Squares of differential operators for a quartic dispersion

(a) On the line, with p = −i d/dx, let H = p⁴ − 6p² + 6x⁴ + (1/2)x². Enclose E₀, the infimum of ⟨H⟩.
(b) As in (a), with H = p⁴ − 6p² + 6x⁴ + x².
(c) As in (a), with H = p⁴ − 6p² + 6x⁴ + 4x².

Bounds are rounded outwards (lower ones down, upper ones up). Gaps and percentages come from the rounded numbers as printed.

(a) H is real, so take ψ real. Products are reduced by parts: ∫fψψ′ = −½∫f′ψ², ∫fψ′ψ″ = −½∫f′ψ′² and ∫fψψ″ = ∫(½f″ψ² − fψ′²).

The squares
  ‖ψ″ + 3ψ‖² = ⟨p⁴ − 6p² + 9⟩
  6‖x²ψ‖² = ⟨6x⁴⟩
  (1/2)‖xψ‖² = ⟨(1/2)x²⟩
add up to ⟨H + 9⟩, so E₀ ≥ −9.

Mixing xψ′ into the squares does better:
  ‖ψ″ + (61/25)x²ψ + (11/5)xψ′ + (56/25)ψ‖² = ⟨p⁴ − (1/25)px²p − (167/25)p² + (3721/625)x⁴ − (3233/625)x² + 3106/625⟩
  (29/625)‖x²ψ + (20/29)xψ′ − (16/29)ψ‖² = ⟨(16/725)px²p + (29/625)x⁴ − (92/625)x² + 576/18125⟩
  (13/725)‖xψ′ + (7/13)ψ‖² = ⟨(13/725)px²p − 42/9425⟩
  (17/25)‖ψ′ + (49/17)xψ‖² = ⟨(17/25)p² + (2401/425)x² − 49/25⟩
  (29/170)‖xψ‖² = ⟨(29/170)x²⟩
These add up to ⟨H + 987/325⟩, so E₀ ≥ −987/325 > −3.04.

The state e^(−x²) has ⟨p⁴⟩ = 3, ⟨p²⟩ = 1, ⟨x⁴⟩ = 3/16 and ⟨x²⟩ = 1/4, so E₀ ≤ 3 − 6 + 9/8 + 1/8 = −7/4 = −1.75.

The state (1 − x²/2)e^(−3x²/4) has ⟨p⁴⟩ = 91/16, ⟨p²⟩ = 55/36, ⟨x⁴⟩ = 11/81 and ⟨x²⟩ = 5/27, so E₀ ≤ 91/16 − 55/6 + 22/27 + 5/54 = −1111/432 < −2.57.

So −3.04 ≤ E₀ ≤ −2.57, a gap of 7.5% of the height above the least value of H's Weyl symbol (6.25). Numerically (uncertified) E₀ ≈ −2.747. On the same scale the lower bounds −9.00 and −3.04 miss it by 100% and 4.7%, and the upper bounds −1.75 and −2.57 by 16% and 2.8%.

(b) The squares
  ‖ψ″ + 3ψ‖² = ⟨p⁴ − 6p² + 9⟩
  6‖x²ψ‖² = ⟨6x⁴⟩
  ‖xψ‖² = ⟨x²⟩
add up to ⟨H + 9⟩, so E₀ ≥ −9.

Mixing xψ′ into the squares does better:
  ‖ψ″ + (39/16)x²ψ + (35/16)xψ′ + (9/4)ψ‖² = ⟨p⁴ − (23/256)px²p − (107/16)p² + (1521/256)x⁴ − (1287/256)x² + 321/64⟩
  (15/256)‖x²ψ + (11/15)xψ′ − (4/5)ψ‖² = ⟨(121/3840)px²p + (15/256)x⁴ − (57/256)x² + 23/320⟩
  (7/120)‖xψ′ + (6/7)ψ‖² = ⟨(7/120)px²p − 1/140⟩
  (11/16)‖ψ′ + 3xψ‖² = ⟨(11/16)p² + (99/16)x² − 33/16⟩
  (1/16)‖xψ‖² = ⟨(1/16)x²⟩
These add up to ⟨H + 169/56⟩, so E₀ ≥ −169/56 > −3.02.

The state e^(−x²) has ⟨p⁴⟩ = 3, ⟨p²⟩ = 1, ⟨x⁴⟩ = 3/16 and ⟨x²⟩ = 1/4, so E₀ ≤ 3 − 6 + 9/8 + 1/4 = −13/8 < −1.62.

The state (1 − x²/2)e^(−3x²/4) has ⟨p⁴⟩ = 91/16, ⟨p²⟩ = 55/36, ⟨x⁴⟩ = 11/81 and ⟨x²⟩ = 5/27, so E₀ ≤ 91/16 − 55/6 + 22/27 + 5/27 = −119/48 < −2.47.

So −3.02 ≤ E₀ ≤ −2.47, a gap of 8.7% of the height above the least value of H's Weyl symbol (6.35). Numerically (uncertified) E₀ ≈ −2.650. On the same scale the lower bounds −9.00 and −3.02 miss it by 100% and 5.8%, and the upper bounds −1.62 and −2.47 by 16% and 2.8%.

(c) The squares
  ‖ψ″ + (31/10)ψ‖² = ⟨p⁴ − (31/5)p² + 961/100⟩
  6‖x²ψ − (1/15)ψ‖² = ⟨6x⁴ − (4/5)x² + 2/75⟩
  (1/5)‖ψ′ + (9/2)xψ‖² = ⟨(1/5)p² + (81/20)x² − 9/10⟩
  (3/4)‖xψ‖² = ⟨(3/4)x²⟩
add up to ⟨H + 2621/300⟩, so E₀ ≥ −2621/300 > −8.74.

Mixing xψ′ into the squares does better:
  ‖ψ″ + (39/16)x²ψ + (35/16)xψ′ + (19/8)ψ‖² = ⟨p⁴ − (23/256)px²p − (111/16)p² + (1521/256)x⁴ − (1131/256)x² + 681/128⟩
  (15/256)‖x²ψ + (11/15)xψ′ − (2/3)ψ‖² = ⟨(121/3840)px²p + (15/256)x⁴ − (53/256)x² + 7/128⟩
  (7/120)‖xψ′ + (5/14)ψ‖² = ⟨(7/120)px²p − 3/224⟩
  (15/16)‖ψ′ + 3xψ‖² = ⟨(15/16)p² + (135/16)x² − 45/16⟩
  (3/16)‖xψ‖² = ⟨(3/16)x²⟩
These add up to ⟨H + 571/224⟩, so E₀ ≥ −571/224 > −2.55.

The state e^(−3x²/2) has ⟨p⁴⟩ = 27/4, ⟨p²⟩ = 3/2, ⟨x⁴⟩ = 1/12 and ⟨x²⟩ = 1/6, so E₀ ≤ 27/4 − 9 + 1/2 + 2/3 = −13/12 < −1.08.

The state (1 − x²/2)e^(−3x²/4) has ⟨p⁴⟩ = 91/16, ⟨p²⟩ = 55/36, ⟨x⁴⟩ = 11/81 and ⟨x²⟩ = 5/27, so E₀ ≤ 91/16 − 55/6 + 22/27 + 20/27 = −277/144 < −1.92.

So −2.55 ≤ E₀ ≤ −1.92, a gap of 9.1% of the height above the least value of H's Weyl symbol (6.92). Numerically (uncertified) E₀ ≈ −2.081. On the same scale the lower bounds −8.74 and −2.55 miss it by 96% and 6.8%, and the upper bounds −1.08 and −1.92 by 14% and 2.3%.